Spectral gap of a quantum graph with seven vertices and 13 wires

The wires are AB, AC, AE, AF, CD, DG, EF of length 1; CG of length 2; AG, BD, BE, CF, EG of length 3. The Hamiltonian is −d²/dx², with ψ continuous and outgoing slopes that add up to zero at each vertex, so λ₁ = 0. Bound the gap λ₂. Then enclose the next levels.

Bounds are rounded outwards (lower ones down, upper ones up). Percentages and ratios come from the printed bounds.

No single cut disconnects the graph, so rearrangement compares it with a ring of the same length 24: λ₂ ≥ π²/144 ≥ 0.0685.

From above, take ψ linear on each wire, with A = −4, B = −8, C = 5, D = 8, E = −7, F = −6, G = 10.

wire | ℓ | ∫ψ′² | ∫ψ | ∫ψ²
AB | 1 | 16 | −6 | 112/3
AC | 1 | 81 | 1/2 | 7
AE | 1 | 9 | −11/2 | 31
AF | 1 | 4 | −5 | 76/3
AG | 3 | 196/3 | 9 | 76
BD | 3 | 256/3 | 0 | 64
BE | 3 | 1/3 | −45/2 | 169
CD | 1 | 9 | 13/2 | 43
CF | 3 | 121/3 | −3/2 | 31
CG | 2 | 25/2 | 15 | 350/3
DG | 1 | 4 | 9 | 244/3
EF | 1 | 1 | −13/2 | 127/3
EG | 3 | 289/3 | 9/2 | 79
all | 24 | 2545/6 | −5/2 | 803

With its mean removed, λ₂ ≤ (2545/6)/(803 − (−5/2)²/24) = 40720/77063 ≤ 0.5284.

On all such functions, ∫ψ′² − 0.51∫ψ² has the diagonal (3.143, 0.4767, 1.643, 1.483, 1.307, 1.483, 0.6367) and the off-diagonals −1.085 for ℓ = 1, −0.67 for ℓ = 2 and −0.5883 for ℓ = 3. Of its pivots 3.14, 0.102, −0.104, 98.9, 2.34, 1.85, 0.138, one is negative, so these functions' gap exceeds 0.51. The rest of a general ψ vanishes at the vertices, adds its energy without a cross term, and costs at least π²/9. By Cauchy–Schwarz, 1/λ₂ ≤ 1/0.51 + 9/π², so λ₂ ≥ 0.3481. Dividing the wires into equal elements, the same two arguments give:

length | nodes | lower | upper | width/upper | time
1 | 18 | 0.433 | 0.454 | 4.6% | 1 ms
1/2 | 42 | 0.4362 | 0.4411 | 1.1% | 2 ms
1/4 | 90 | 0.4368 | 0.4381 | 0.30% | 5 ms
1/8 | 186 | 0.43703 | 0.43734 | 0.071% | 20 ms

On a wire of length ℓ, a solution of energy k² is fixed by its end values, which allows an exact count. The number of levels below k² is Σ⌊kℓ/π⌋ plus the number of negative Gaussian pivots of the vertex matrix with diagonal Σ cot kℓ and off-diagonals −1/sin kℓ.

Here every kℓ is below π, so only the pivots count.

k | pivots, A to G | count
0.66112 | 4.70, −0.154, 3.89, 8.44, 2.81, 1.86, 0.00021 | 1
0.66113 | 4.70, −0.154, 3.89, 8.43, 2.81, 1.86, −3.4×10⁻⁵ | 2

The count alone gives 0.437079 ≤ λ₂ ≤ 0.437093, and its lower bound is 6.4 times the first one.

The same count encloses the next levels, here beside Friedlander's lower bound (nπ/48)² and the levels ((n − 1)π/24)² of an interval, which are no bound in general.

n | Friedlander | interval | lower | upper
3 | 0.0385 | 0.0685 | 0.5281 | 0.5282
4 | 0.0685 | 0.154 | 0.6241 | 0.6242
5 | 0.107 | 0.274 | 0.9061 | 0.9062
6 | 0.154 | 0.428 | 1.192 | 1.193
7 | 0.209 | 0.617 | 1.600 | 1.601
8 | 0.274 | 0.840 | 1.749 | 1.750
9 | 0.346 | 1.10 | 2.129 | 2.130
10 | 0.428 | 1.39 | 2.608 | 2.609
11 | 0.518 | 1.71 | 3.488 | 3.490
12 | 0.616 | 2.07 | 3.733 | 3.735